Stability against breakup of charges (+3, −2, +3, −2) of masses (2, 2, 1, 1)

Four point charges move in continuous three-dimensional space, with H = Σ pᵢ²/2mᵢ + Σᵢ<ⱼ qᵢqⱼ/rᵢⱼ and ħ = 1. Particles 1 to 4 have charges +3, −2, +3, −2 and masses 2, 2, 1, 1. E is the bottom of the spectrum, at zero total momentum. Labels such as 12 name groups of particles. Is there a bound state, and by how much?

All bounds are rounded outwards (lower ones down, upper ones up). Percentages come from the printed numbers and, except the first trial function's, are rounded down.

By the HVZ theorem the continuum starts at the lowest breakup into two fragments. A trial energy proves binding only against lower bounds on those. A fragment with no attraction counts as 0, and a pair with attraction −g/r and ν = 1/mᵢ + 1/mⱼ has −g²/(2ν). Triples are bounded below by a verified local energy (Barta) or by their pairs. Upper bounds come from Gaussians or from their own breakups. Rounded outwards:
12: g = 6, ν = 1, energy −18
14: g = 6, ν = 1.5, energy −12
23: g = 6, ν = 1.5, energy −12
34: g = 6, ν = 2, energy −9
123: [−18.0266, −18.0000], not shown to be below its pair 12
124: [−20.3792, −20.3298], at least 12% below its pair 12
134: [−12.0247, −12.0000], not shown to be below its pair 14
234: [−14.1743, −14.1307], at least 17% below its pair 23

The breakups are:
fragments | their charges | energy
12 + 34 | +1, +1 | −27
14 + 23 | +1, +1 | −24
124 + 3 | −1, +3 | [−20.3792, −20.3298]
123 + 4 | +4, −2 | [−18.0266, −18.0000]
234 + 1 | −1, +3 | [−14.1743, −14.1307]
134 + 2 | +4, −2 | [−12.0247, −12.0000]
13 + 24 | +6, −4 | 0
The lowest is 12 + 34.

A first trial function is exp(−Σ aᵢⱼrᵢⱼ²), with a₁₂ = 10, a₁₄ = 0.031, a₂₃ = 0.031, a₃₄ = 2.5 and the rest zero. Its kinetic energy is (3/2)Σaν ≈ (3/2)(10 × 1 + 0.031 × 1.5 + 0.031 × 1.5 + 2.5 × 2) ≈ 22.64. Each ⟨1/r⟩ is √(8/(πΩ)), where Ω is the pair's resistance in a network of conductances aᵢⱼ: Ω₁₂ = 0.09985, Ω₁₃ = 16.25, Ω₁₄ = 16.25, Ω₂₃ = 16.25, Ω₂₄ = 16.25, Ω₃₄ = 0.3975. The potential energy is −6 × 5.050 + 9 × 0.3959 − 6 × 0.3959 − 6 × 0.3959 + 4 × 0.3959 − 6 × 2.531 ≈ −45.09. The total, about −22.45, is 17% short of −27.0000.

Sums of such Gaussians, with every aᵢⱼ locally optimized as a random search adds terms, under a growing cap on their widths, give in ball arithmetic the upper bounds U. Margins are relative, and rounded down.
Gaussians | U | margin below −27.0000 | seconds
1 | −22.64 | −16.2% | 0.07
3 | −25.91 | −4.04% | 0.2
8 | −26.73 | −1.00% | 0.6
20 | −26.8854 | −0.425% | 1.4
60 | −26.9303 | −0.259% | 2.8
200 | −26.9801 | −0.0738% | 10

The best U stays 0.020 above the fragments' upper bound, with ⟨r₁₃⟩ = 58 in the last trial state. So no binding is found, though these bounds don't exclude it. A separate splitting of H into triples gives E ≥ −28.601, so the binding energy is at most 1.61.